The curvature of the energy in N for hard-core bosons on an open chain of four sites

The bonds ⟨ij⟩ are 1–2, 2–3, 3–4. N bosons, at most one to a site, have H = Σ [V nᵢnⱼ − t(bᵢ†bⱼ + bⱼ†bᵢ)]. With E(N) the lowest eigenvalue, is G = E(N + 1) + E(N − 1) − 2E(N) positive?
  (a) N = 2; t = 2 on 2–3 and 3 elsewhere; V = 1
  (b) N = 2; t = 1 on 2–3 and 3 elsewhere; V = 3
  (c) N = 2; t = 1 on 2–3 and 2 elsewhere; V = 8 on 2–3 and 4 elsewhere

Bounds are rounded outwards (lower ones down, upper ones up). Percentages come from the rounded numbers as printed.

(a) Take N = 1. No off-diagonal element is positive, so by Perron–Frobenius some ground state is nonnegative and has every symmetry. Up to the site permutation (1 4)(2 3), the amplitudes (with their weights) are ψ₁ on 1000 (2), ψ₂ on 0100 (2). The weight w counts the configurations that share an amplitude. H is symmetric for the squared norm Σ wψ², and ⟨H⟩ = Σ wψ(Hψ)/Σ wψ². On the amplitudes, H acts as
  (Hψ)₁ = −3ψ₂
  (Hψ)₂ = −3ψ₁ − 2ψ₂
For any positive ψ, the lowest level is a weighted average of the entry-by-entry ratios Hψ/ψ, as the overlap of ψ with that nonnegative ground state shows. So the least ratio is a lower bound (Barta), while ⟨H⟩ is an upper bound. ψ = (13, 18) gives Hψ = (−54, −75), with ratios of about −4.15, −4.17. The least gives E(1) ≥ −25/6 ≥ −4.1667, and ⟨H⟩ = (−1404 − 2700)/(338 + 648) = −2052/493 ≤ −4.1622.

Take N = 2. The amplitudes (with their weights) are ψ₁ on 1100 (2), ψ₂ on 1010 (2), ψ₃ on 1001 (1), ψ₄ on 0110 (1). Now
  (Hψ)₁ = ψ₁ − 2ψ₂
  (Hψ)₂ = −2ψ₁ − 3ψ₃ − 3ψ₄
  (Hψ)₃ = −6ψ₂
  (Hψ)₄ = −6ψ₂ + ψ₄
ψ = (11, 39, 39, 33) gives Hψ = (−67, −238, −234, −201), with ratios of about −6.09, −6.10, −6, −6.09. The least gives E(2) ≥ −238/39 ≥ −6.1026, and ⟨H⟩ = (−1474 − 18564 − 9126 − 6633)/(242 + 3042 + 1521 + 1089) ≤ −6.0734.

Take N = 3. The amplitudes (with their weights) are ψ₁ on 1110 (2), ψ₂ on 1101 (2). Now
  (Hψ)₁ = 2ψ₁ − 3ψ₂
  (Hψ)₂ = −3ψ₁ − ψ₂
ψ = (13, 21) gives Hψ = (−37, −60), with ratios of about −2.85, −2.86. The least gives E(3) ≥ −20/7 ≥ −2.8572, and ⟨H⟩ = (−962 − 2520)/(338 + 882) = −1741/610 ≤ −2.8540.

Hence G ≥ −2.8572 − 4.1667 − 2·(−6.0734) = 5.1229 and G ≤ −2.854 − 4.1622 − 2·(−6.1026) = 5.189, a range of 1.3% of the uncertified numerical value 5.131. So G > 0, and at any chemical potential μ strictly between −1.9067 and 3.2162, E − μN is lower at N = 2 than at 1 or 3.

(b) Take N = 1. Up to the site permutation (1 4)(2 3), the amplitudes (with their weights) are ψ₁ on 1000 (2), ψ₂ on 0100 (2). Now
  (Hψ)₁ = −3ψ₂
  (Hψ)₂ = −3ψ₁ − ψ₂
ψ = (11, 13) gives Hψ = (−39, −46), with ratios of about −3.55, −3.54. The least gives E(1) ≥ −39/11 ≥ −3.5455, and ⟨H⟩ = (−858 − 1196)/(242 + 338) = −1027/290 ≤ −3.5413.

Take N = 2. The amplitudes (with their weights) are ψ₁ on 1100 (2), ψ₂ on 1010 (2), ψ₃ on 1001 (1), ψ₄ on 0110 (1). Now
  (Hψ)₁ = 3ψ₁ − ψ₂
  (Hψ)₂ = −ψ₁ − 3ψ₃ − 3ψ₄
  (Hψ)₃ = −6ψ₂
  (Hψ)₄ = −6ψ₂ + 3ψ₄
ψ = (4, 34, 37, 24) gives Hψ = (−22, −187, −204, −132), with ratios of about −5.5, −5.5, −5.51, −5.5. The least gives E(2) ≥ −204/37 ≥ −5.5136, and ⟨H⟩ = (−176 − 12716 − 7548 − 3168)/(32 + 2312 + 1369 + 576) ≤ −5.5043.

Take N = 3. The amplitudes (with their weights) are ψ₁ on 1110 (2), ψ₂ on 1101 (2). Now
  (Hψ)₁ = 6ψ₁ − 3ψ₂
  (Hψ)₂ = −3ψ₁ + 2ψ₂
ψ = (15, 28) gives Hψ = (6, 11), with ratios of about 0.4, 0.39. The least gives E(3) ≥ 11/28 ≥ 0.3928, and ⟨H⟩ = (180 + 616)/(450 + 1568) = 398/1009 ≤ 0.3945.

Hence G ≥ 0.3928 − 3.5455 − 2·(−5.5043) = 7.8559 and G ≤ 0.3945 − 3.5413 − 2·(−5.5136) = 7.8804, a range of 0.31% of the numerical value 7.862. So G > 0, and at any chemical potential μ strictly between −1.9588 and 5.8971, E − μN is lower at N = 2 than at 1 or 3.

(c) Take N = 1. Up to the site permutation (1 4)(2 3), the amplitudes (with their weights) are ψ₁ on 1000 (2), ψ₂ on 0100 (2). Now
  (Hψ)₁ = −2ψ₂
  (Hψ)₂ = −2ψ₁ − ψ₂
ψ = (25, 32) gives Hψ = (−64, −82), with ratios of about −2.56, −2.56. The least gives E(1) ≥ −41/16 = −2.5625, and ⟨H⟩ = (−3200 − 5248)/(1250 + 2048) = −4224/1649 ≤ −2.5615.

Take N = 2. The amplitudes (with their weights) are ψ₁ on 1100 (2), ψ₂ on 1010 (2), ψ₃ on 1001 (1), ψ₄ on 0110 (1). Now
  (Hψ)₁ = 4ψ₁ − ψ₂
  (Hψ)₂ = −ψ₁ − 2ψ₃ − 2ψ₄
  (Hψ)₃ = −4ψ₂
  (Hψ)₄ = −4ψ₂ + 8ψ₄
ψ = (2, 14, 17, 5) gives Hψ = (−6, −46, −56, −16), with ratios of about −3, −3.29, −3.29, −3.2. The least gives E(2) ≥ −56/17 ≥ −3.2942, and ⟨H⟩ = (−24 − 1288 − 952 − 80)/(8 + 392 + 289 + 25) = −1172/357 ≤ −3.2829.

Take N = 3. The amplitudes (with their weights) are ψ₁ on 1110 (2), ψ₂ on 1101 (2). Now
  (Hψ)₁ = 12ψ₁ − 2ψ₂
  (Hψ)₂ = −2ψ₁ + 3ψ₂
ψ = (3, 14) gives Hψ = (8, 36), with ratios of about 2.67, 2.57. The least gives E(3) ≥ 18/7 ≥ 2.5714, and ⟨H⟩ = (48 + 1008)/(18 + 392) = 528/205 ≤ 2.5757.

Hence G ≥ 2.5714 − 2.5625 − 2·(−3.2829) = 6.5747 and G ≤ 2.5757 − 2.5615 − 2·(−3.2942) = 6.6026, a range of 0.42% of the numerical value 6.580. So G > 0, and at any chemical potential μ strictly between −0.7204 and 5.8543, E − μN is lower at N = 2 than at 1 or 3.